Two strictly correlated electrons in a harmonic dot

In the continuous plane, two electrons have the angle-averaged density ρ of oscillator orbitals of unit length. By radial nodes and angular momentum, the occupations are 1 in (0, 0) and 1 in (0, 1). Pairs at distance d repel with w = exp(−d/5)/d. V is the least mean repulsion of any plan, a joint distribution of the two positions with density ρ.

Bounds on the repulsion are rounded outwards (lower ones down, upper ones up). Gaps come from the printed numbers.

The distance is at most r₁ + r₂, with equality on opposite sides of the centre. Its mean is therefore at most ∫rρ ≈ 1·0.8862 + 1·1.329 ≈ 2.215, and as w is falling and convex, V ≥ w(∫rρ) ≥ 0.289. Convexity also makes it best to match small radii with large ones, since swapping partners brings two distances closer together whenever one pair has both larger radii. With N(r) the mean number within r, the optimal plan has N(r₁) = t and N(r₂) = 2 − t, for t uniform in (0, 1). The two radii meet at r = 1.07.

To bound its energy, cut t into K equal slices. Since w is convex, a pair's mean repulsion in a slice is at least w at its mean distance (Jensen), and at most the chord of w there, drawn across all distances that the positions' ranges allow (w at the least, if they are unbounded). For K = 5, with the chords from unrounded radii:
t | inner radius | outer radius | mean distance | repulsion ≥ | ≤
0 to 0.2 | 0 to 0.449 | 1.81 to ∞ | 0.2985 + 2.097 | 0.258 | 0.386
0.2 to 0.4 | 0.449 to 0.640 | 1.55 to 1.81 | 0.549 + 1.67 | 0.289 | 0.295
0.4 to 0.6 | 0.640 to 0.794 | 1.36 to 1.55 | 0.719 + 1.45 | 0.298 | 0.302
0.6 to 0.8 | 0.794 to 0.934 | 1.21 to 1.36 | 0.8650 + 1.286 | 0.302 | 0.305
0.8 to 1 | 0.934 to 1.07 | 1.07 to 1.21 | 1.00 + 1.14 | 0.304 | 0.307

Averaging over the slices, with the last upper bound standing for V in gap/V:
K | V ≥ | V ≤ | gap/V | time
1 | 0.289 | 0.755 | 160% | <0.01 s
2 | 0.290 | 0.416 | 43% | <0.01 s
5 | 0.2902 | 0.3190 | 9.9% | 0.01 s
20 | 0.2907 | 0.2941 | 1.2% | 0.03 s
100 | 0.29083 | 0.29118 | 0.12% | 0.1 s
500 | 0.290845 | 0.290887 | 0.014% | 0.7 s

The dual certificate is the Kantorovich potential u, with u′(r) = w′(r + f), where f is the partner's radius, and u(∞) = 0. Then u(r₁) + u(r₂) − w(d) is greatest on the plan, where it equals 0.679, so V = ∫ρu − 0.679. Uncertified values:
r | N(r) | f | w(r + f) | u(r) | u(f)
0.1 | 0.010 | 2.603 | 0.215 | 0.669 | 0.225
0.22 | 0.048 | 2.23 | 0.250 | 0.652 | 0.277
0.39 | 0.152 | 1.90 | 0.276 | 0.624 | 0.331
0.55 | 0.299 | 1.665 | 0.290 | 0.595 | 0.374
0.68 | 0.449 | 1.50 | 0.297 | 0.570 | 0.406
0.79 | 0.594 | 1.37 | 0.301 | 0.548 | 0.431
0.9 | 0.750 | 1.25 | 0.303 | 0.526 | 0.456
1 | 0.896 | 1.142 | 0.304 | 0.506 | 0.477
1.1 | 1.043 | 1.041 | 0.304 | 0.486 | 0.498
1.3 | 1.319 | 0.852 | 0.302 | 0.445 | 0.536
1.5 | 1.552 | 0.679 | 0.297 | 0.405 | 0.570
1.9 | 1.848 | 0.390 | 0.276 | 0.331 | 0.624